Two-electron density-matrix bounds for singlet CaSe, (6e, 7o)

The bond length is set to 2.43 Å. H is the Coulomb Hamiltonian of 6 electrons in the 7 natural orbitals of a ¹A₁ CASSCF/cc-pVDZ solution, with 24 inner orbitals (13 a₁, 1 a₂, 5 b₁, 5 b₂) kept full. This finite model is defined by its integrals in double precision, and its lower bounds say nothing about the continuum.

Orbitals (C2v labels; main atomic weights; outer means beyond the valence shells):
1 (b₁), 2 (b₂): Se 4pπ
3 (a₁): σ on Se; Se 4p 68%, Se 4s 18%
4 (a₁): partly outer σ
5 (b₁), 6 (b₂): outer π
7 (a₁): outer Se dδ

The determinant Φ with occupations |2220000⟩ lies at −3076.5887 hartree. E is H's lowest singlet eigenvalue, in millihartree (mEh) from there, and −E will be called the correlation energy. How closely does each positivity condition bound E, and what does it forbid?

Energy bounds are rounded outwards (lower ones down, upper ones up). The gaps and percentages that follow come from the printed numbers, and are rounded down where marked ≥.

⟨H⟩ is linear in the one- and two-electron density matrices (the moments), so its minimum under conditions that every state obeys is a lower bound, here certified in interval arithmetic. The minimizing moments are called the optimum. With annihilators a, occupations n = a†a and their total N, ⟨B†B⟩ ≥ 0 for any linear combination B of monomials aa (D), a†a† (Q) or a†a (G). For aaa (T1) or a†aa (T2), the three-electron terms cancel in ⟨B†B + BB†⟩ ≥ 0. The moments are spin-invariant, and obey the sum rules ⟨X(N − 6)⟩ = ⟨XS_z⟩ = 0 for X = 1 or a†a. So the 6 electrons form 6 singlet and 9 triplet pairs, and the 8 holes 10 and 18. The 209 distinct moments fill blocks of these sizes.
operators | A₁ | A₂ | B₁ | B₂
D, Q, spin 0 | 12 | 4 | 6 | 6
D, Q, spin 1 | 5 | 4 | 6 | 6
G, spin 0 | 17 | 8 | 12 | 12
G, spin 1 | 17 | 8 | 12 | 12
T1, spin 1/2 | 32 | 24 | 28 | 28
T1, spin 3/2 | 7 | 12 | 8 | 8
T2, spin 1/2 | 99 | 72 | 86 | 86
T2, spin 3/2 | 39 | 36 | 36 | 36

H couples Φ by V = 111 mEh to a function with occupations |1211100⟩ that lies Δ = 943 above it, so those two alone reach about Δ/2 − √(V² + Δ²/4) = −13. Full CI (142 ¹A₁ functions) gives a state Ψ with the leading weights |2220000⟩ 0.951, |1211100⟩ 0.0072, |2111010⟩ 0.0072, |2202000⟩ 0.0065, |1120110⟩ 0.0055, |0220200⟩ 0.0040 and occupations 1.972, 1.972, 1.957, 0.030, 0.029, 0.029, 0.011. Ψ proves E ≤ −59.582 and is numerically exact, so a lower bound's gap to that is its own slack. Among cheaper upper bounds, CISD (30 functions) gives −57.1, CISDT (72 functions) gives −57.4 and CISDTQ (121 functions) gives −59.544.

In the ladder, Pauli caps each spin orbital at one electron. An eigenvalue is the least value of a condition's mean square over B with coefficients of norm 1, and the last column has those below −10⁻⁵ of the next two conditions, at each optimum.
conditions | E ≥ | gap | gap over −E | seconds | eigenvalues
D | −547 | 487.418 | 818% | 0.03 | Q −1.2, G −2.6
D+Pauli | −449 | 389.418 | 654% | 0.03 | Q −0.74, G −1.2
DQ | −319 | 259.418 | 435% | 0.05 | G −0.91, T1 −0.22
DG | −73.13 | 13.548 | 23% | 0.07 | Q −0.029, T1 −0.028
DQG | −70.87 | 11.288 | 19% | 0.08 | T1 −0.0073, T2 −0.012
DQG+T1 | −62.28 | 2.698 | 4.5% | 0.1 | T2 −0.0025
DQG+T2 | −59.793 | 0.211 | 0.35% | 0.7 | –
DQG+T1+T2 | −59.793 | 0.211 | 0.35% | 0.8 | –

D alone lets orbital 3 [σ on Se] hold 2.69 electrons, and Pauli closes 20% of the D gap.

The D+Pauli optimum violates Q, for example on orbitals 1, 2 [Se 4pπ]. Take B₁ = a†₁↑a†₁↓ and B₂ = a†₂↑a†₂↓.
rounded mean of | Ψ | D+Pauli
B₁†B₁ = (1−n₁↑)(1−n₁↓) = 1 − n₁↑ − n₁↓ + n₁↑n₁↓ | 0.006 | 0.538
B₂†B₂ = (1−n₂↑)(1−n₂↓) = 1 − n₂↑ − n₂↓ + n₂↑n₂↓ | 0.006 | 0.538
B₁†B₂ = a₁↓a₁↑a†₂↑a†₂↓ = a†₂↑a†₂↓a₁↓a₁↑ | 0.002 | −1.062
In the last column the cross term's size exceeds the Cauchy–Schwarz limit √(0.538×0.538) = 0.538. For B = B₁ + B₂, ⟨B†B⟩ = 0.538 + 0.538 − 2×1.062 = −1.048, against 0.016 in Ψ. In all, Q closes 33% of the D+Pauli gap. Imposing this 2×2 block alone gives E ≥ −444, or 3.8% of the gain from Q. All of Q on these 2 orbitals gives E ≥ −438, or 8.5% of that gain.

The DQ optimum violates G, for example on orbitals 1 [Se 4pπ] and 3 [σ on Se]. Take B₁ = a†₁↑a₃↑ and B₂ = a†₃↓a₁↓.
rounded mean of | Ψ | DQ
B₁†B₁ = (1−n₁↑)n₃↑ = n₃↑ − n₁↑n₃↑ | 0.012 | 0.000
B₂†B₂ = n₁↓(1−n₃↓) = n₁↓ − n₁↓n₃↓ | 0.019 | −0.001
B₁†B₂ = a†₃↑a₁↑a†₃↓a₁↓ = a†₃↑a†₃↓a₁↓a₁↑ | 0.005 | 0.049
The last column's −0.001 for B₂ is already impossible, and the cross term makes it worse. For B = B₁ − B₂, ⟨B†B⟩ = 0.000 − 0.001 − 2×0.049 = −0.099, against 0.021 in Ψ. In all, G closes 96% of the DQ gap. Imposing this 2×2 block alone gives E ≥ −316, or 1.2% of the gain from G. All of G on these 2 orbitals gives E ≥ −314, or 2.0% of that gain.

The DG optimum violates Q, for example on orbitals 1 [Se 4pπ], 3 [σ on Se] and 5 [outer π]. Take B₁ = a†₅↑a†₅↓, B₂ = a†₃↑a†₃↓ and B₃ = a†₁↑a†₁↓.
rounded mean of | Ψ | DG
B₁†B₁ = (1−n₅↑)(1−n₅↓) = 1 − n₅↑ − n₅↓ + n₅↑n₅↓ | 0.9776 | 0.9766
B₂†B₂ = (1−n₃↑)(1−n₃↓) = 1 − n₃↑ − n₃↓ + n₃↑n₃↓ | 0.0118 | 0.0150
B₃†B₃ = (1−n₁↑)(1−n₁↓) = 1 − n₁↑ − n₁↓ + n₁↑n₁↓ | 0.0062 | 0.0084
B₁†B₂ = a₅↓a₅↑a†₃↑a†₃↓ = a†₃↑a†₃↓a₅↓a₅↑ | −0.0475 | −0.0751
B₁†B₃ = a₅↓a₅↑a†₁↑a†₁↓ = a†₁↑a†₁↓a₅↓a₅↑ | −0.0646 | −0.0797
B₂†B₃ = a₃↓a₃↑a†₁↑a†₁↓ = a†₁↑a†₁↓a₃↓a₃↑ | 0.0048 | −0.0034
For B = B₁ + 4B₂ + 6B₃, the last column gives ⟨B†B⟩ = 0.9766 + 16×0.0150 + 36×0.0084 − 8×0.0751 − 12×0.0797 − 48×0.0034 = −0.2014, against 0.4648 in Ψ. In all, Q closes 17% of the DG gap. Imposing this 3×3 block alone gives E ≥ −73.00, or 5.8% of the gain from Q. All of Q on these 3 orbitals gives E ≥ −73.00, or 5.8% of that gain.

The DQG optimum violates T1, for example on orbitals 1, 2 [Se 4pπ] and 7 [outer Se dδ]. For B = a₇↑a₂↑a₁↑ (braces are anticommutators), {B†, B} = n₁↑n₂↑n₇↑ + (1−n₁↑)(1−n₂↑)(1−n₇↑) = 1 − n₁↑ − n₂↑ − n₇↑ + n₁↑n₂↑ + n₁↑n₇↑ + n₂↑n₇↑ has the mean 0.001 in Ψ, but −0.004 in that optimum. In all, T1 closes 76% of the DQG gap. Imposing this inequality alone gives E ≥ −69.85, or 12% of the gain from T1. All of T1 on these 3 orbitals gives E ≥ −69.85, or 12% of that gain.

The DQG optimum violates T2, for example on orbitals 2 [Se 4pπ], 5 [outer π] and 7 [outer Se dδ]. Take B₁ = a†₅↓a₇↑a₂↓ and B₂ = a†₅↑a₇↑a₂↑.
rounded mean of | Ψ | DQG
{B₁†, B₁} = n₂↓(1−n₅↓)n₇↑ + (1−n₂↓)n₅↓(1−n₇↑) = n₅↓ − n₂↓n₅↓ + n₂↓n₇↑ − n₅↓n₇↑ | 0.0043 | 0.0005
{B₂†, B₂} = n₂↑(1−n₅↑)n₇↑ + (1−n₂↑)n₅↑(1−n₇↑) | 0.0038 | −0.0002
{B₁†, B₂} = −[n₇↑ + (1−n₇↑)]a†₂↓a†₅↑a₅↓a₂↑ = −a†₂↓a†₅↑a₅↓a₂↑ | −0.0007 | −0.0034
The last column's −0.0002 for B₂ is already impossible, and the cross term makes it worse. For B = B₁ + B₂, ⟨B†B + BB†⟩ = 0.0005 − 0.0002 − 2×0.0034 = −0.0065, against 0.0067 in Ψ. In all, T2 closes 98% of the DQG gap. Imposing this 2×2 block alone gives E ≥ −70.71, or 1.4% of the gain from T2. All of T2 on these 3 orbitals gives E ≥ −70.58, or 2.6% of that gain.

The DQG+T1 optimum violates T2, for example on orbitals 3 [σ on Se] and 7 [outer Se dδ]. Take B₁ = n₇↑a₃↑, B₂ = n₇↓a₃↑ and B₃ = a†₇↓a₇↑a₃↓.
rounded mean of | Ψ | DQG+T1
{B₁†, B₁} = n₃↑n₇↑ + (1−n₃↑)n₇↑ = n₇↑ | 0.0053 | 0.0051
{B₂†, B₂} = n₃↑n₇↓ + (1−n₃↑)n₇↓ | 0.0053 | 0.0051
{B₃†, B₃} = n₃↓n₇↑(1−n₇↓) + (1−n₃↓)(1−n₇↑)n₇↓ | 0.0021 | 0.0002
{B₁†, B₂} = n₃↑n₇↑n₇↓ + (1−n₃↑)n₇↑n₇↓ = n₇↑n₇↓ | 0.0026 | 0.0036
{B₁†, B₃} = a†₇↓a₇↑a₃↓a†₃↑a†₇↑a₇↑ = −a†₃↑a†₇↓a₇↑a₃↓ | −0.0007 | −0.0013
{B₂†, B₃} = a†₃↑a†₇↓a₇↓a†₇↓a₇↑a₃↓ = a†₃↑a†₇↓a₇↑a₃↓ | 0.0007 | 0.0013
For B = B₁ − B₂ + 2B₃, the last column gives ⟨B†B + BB†⟩ = 0.0051 + 0.0051 + 4×0.0002 − 2×0.0036 − 4×0.0013 − 4×0.0013 = −0.0066, against 0.0082 in Ψ. In all, T2 closes 92% of the DQG+T1 gap. Imposing this 3×3 block alone gives E ≥ −62.16, or 4.8% of the gain from T2. All of T2 on these 2 orbitals gives E ≥ −62.16, or 4.8% of that gain.

The optima's moments, here and above, are uncertified. In this selection, n with no arrow counts both spins, and S is an orbital's spin.
rounded mean of | Ψ | DQG+T1+T2 | DQG+T1 | DQG | DQ
n₁, n₂ | 1.972 | 1.972 | 1.969 | 1.963 | 1.807
n₃ | 1.957 | 1.956 | 1.954 | 1.952 | 1.809
n₄ | 0.030 | 0.031 | 0.036 | 0.037 | 0.158
n₅, n₆ | 0.029 | 0.030 | 0.031 | 0.034 | 0.188
n₇ | 0.011 | 0.011 | 0.010 | 0.017 | 0.042
a†₄↑a†₄↓a₃↓a₃↑ | −0.081 | −0.081 | −0.085 | −0.100 | −0.296
a†₅↑a†₅↓a₁↓a₁↑ | −0.065 | −0.065 | −0.065 | −0.077 | −0.296
a†₅↑a†₅↓a₃↓a₃↑ | −0.047 | −0.048 | −0.053 | −0.059 | −0.135
S₃·S₄ | −0.011 | −0.011 | −0.011 | −0.006 | −0.004
S₁·S₅ | −0.009 | −0.009 | −0.010 | −0.008 | 0.000

So −59.793 ≤ E ≤ −59.582. CISD provably holds at least 57.1/70.87 ≥ 80.5% of the correlation energy by DQG, and 57.1/59.793 ≥ 95.4% by DQG+T1+T2.